Lattice gas on the hyperoctagon lattice, with V₁, V₂ and V₃

The infinite hyperoctagon lattice has sites (1,0,−1), (0,0,0), (−1,1,0), (0,−1,1), repeated with periods (2,2,2), (2,−2,2) and (−2,2,2), with metric R² = x² + y² + z². Each site has an occupation n = 0 or 1, and H = Σ V nᵢnⱼ, counting each pair once, with couplings labelled by symmetry class.

class | R² | example | pairs per site
1 | 2 | (0,0,0) to (−1,1,0) | 3/2
2 | 6 | (2,1,−1) to (0,0,0) | 3
3 | 10 | (0,0,0) to (3,1,0) | 3

Bound the least energy per site E₀ at each density θ from 0 to 1/3, for (V₁, V₂, V₃) = (6, 1, −1).

With spatial averages θ = ⟨n⟩ and P = ⟨nᵢnⱼ⟩, the energy per site is E = (3/2)V₁P₁ + 3V₂P₂ + 3V₃P₃. An inequality that holds in every state of a small cluster can be averaged over all the cluster's symmetry images. That makes it a linear constraint on these moments in any configuration, periodic or not. Below, a, b, c, … are the values on a cluster's sites, in order, and brackets give the classes of their pairs. Coexisting domains of two structures attain the chord between their points (θ, E). Kanamori's method proves a chord to be E₀ by writing E minus the chord as a sum of nonnegative terms.

For (6, 1, −1), E = 9P₁ + 3P₂ − 3P₃. A search of periodic cells suggests these structures, with moments (θ, P₁, P₂, P₃):
I: the empty lattice; (0, 0, 0, 0); E = 0
II: particles only at (3,1,0), (0,−1,1), (−1,2,1), with periods (2,2,2), (4,0,−4), (0,4,−4) (12-site cell, space group P3₁21); (1/4, 0, 0, 1/6); E = −1/2
III: particles only at (2,1,−5), (0,3,−3), (1,−1,−2), (2,2,−2), (5,0,−1), (−2,1,−1), (2,5,−1), (−1,−3,0), (3,−3,0), (−4,0,0), (0,0,0), (0,8,0), (3,9,0), (0,−9,1), (4,−1,1), (3,2,1), (7,2,1), (0,3,1), (1,−5,2), (−2,−2,2), (1,−1,2), (−2,2,2), (−3,0,3), (5,0,3), (2,1,3), (1,4,3), (0,−1,5), (1,0,7), (1,0,11), with periods (6,6,2), (2,−6,6), (−6,2,6) (80-site cell, space group P1); (29/80, 0, 3/20, 7/40); E = −3/40

On the 14-site cluster a (1,0,−1), b (2,1,−1), c (0,0,0), d (−1,1,0), e (3,1,0), f (0,−1,1), g (−1,2,1), k (3,2,1), l (0,3,1), m (1,−1,2), o (2,2,2), p (1,3,2), r (1,0,3), s (2,1,3), add these lines, whose means follow the arrows:
  8(b + c + e + g + l + m + o + r) → 64θ
  8(ab + ac + be + cd + cf + dg + ek + fm + gl + ko + lp + mr + op + os + rs) → 120P₁
  −6(bc + cg + cm + eo + lo + or) → −36P₂
  −7(am + bd + es + fg + kl + pr) − 9(bo + ce + cl + cr + go + mo) → −96P₃
  6co − 2(bl + em + gr) → 0, in a further class 4′, with R² = 12
  bg + bm + el + er + gm + lr − (al + bp + dr + ef + gs + km) → 0, in a further class 5, with R² = 14
Over 2¹⁴ states the least sum is 0, so L₁ = 16θ + 30P₁ − 9P₂ − 24P₃ ≥ 0.
Chord I–II is exact, as E + 2θ = (1/8)L₁ + (21/4)P₁ + (33/8)P₂ ≥ 0.
On the centred triangle a (1,0,−1), b (0,0,0), c (−1,1,0), d (0,−1,1) [ab, bc, bd in class 1; ac, ad, cd in 2], the integer N = a+b+c+d has ⟨N⟩ = 4θ and ⟨N²⟩ = 4θ + 6P₁ + 6P₂, so (N−1)(N−2) ≥ 0 gives L₂ = 1 − 4θ + 3P₁ + 3P₂ ≥ 0.
On the sites of L₁, add:
  8(c + o) + 6(b + e + g + l + m + r) → 52θ
  8(be + gl + mr) + 6(ab + ac + cd + cf + dg + ek + fm + ko + lp + op + os + rs) → 96P₁
  −6(bc + cg + cm + eo + lo + or) → −36P₂
  −5(am + bd + es + fg + kl + pr) − 7(bo + ce + cl + cr + go + mo) → −72P₃
  6co − 2(bl + em + gr) → 0, in class 4′
  bg + bm + el + er + gm + lr − (al + bp + dr + ef + gs + km) → 0, in class 5
Over 2¹⁴ states the least sum is 0, so L₃ = 13θ + 24P₁ − 9P₂ − 18P₃ ≥ 0.
Chord II–III is not proved: E − ((34/9)θ − 71/48) = (1/48)L₁ + (71/48)L₂ + (5/36)L₃ + (29/48)P₁ ≥ 0 falls 5/144 short.

A linear program at fixed θ also bounds E₀, starting from the range that the one-site moment leaves each term alone (Fréchet's inequalities). The table gives its bound at the θ of II as larger clusters are admitted, and the gap there, relative to the 17/16 by which II beats a random arrangement with the same θ, which has E = 9/16.

θ | 1/4 | gap
each term alone (Fréchet) | −3/4 | 24%
plus L on ≤ 4 sites | −3/4 | 24%
plus L on ≤ 14 sites | −1/2 | 0

The searches whose results were kept took 1 s.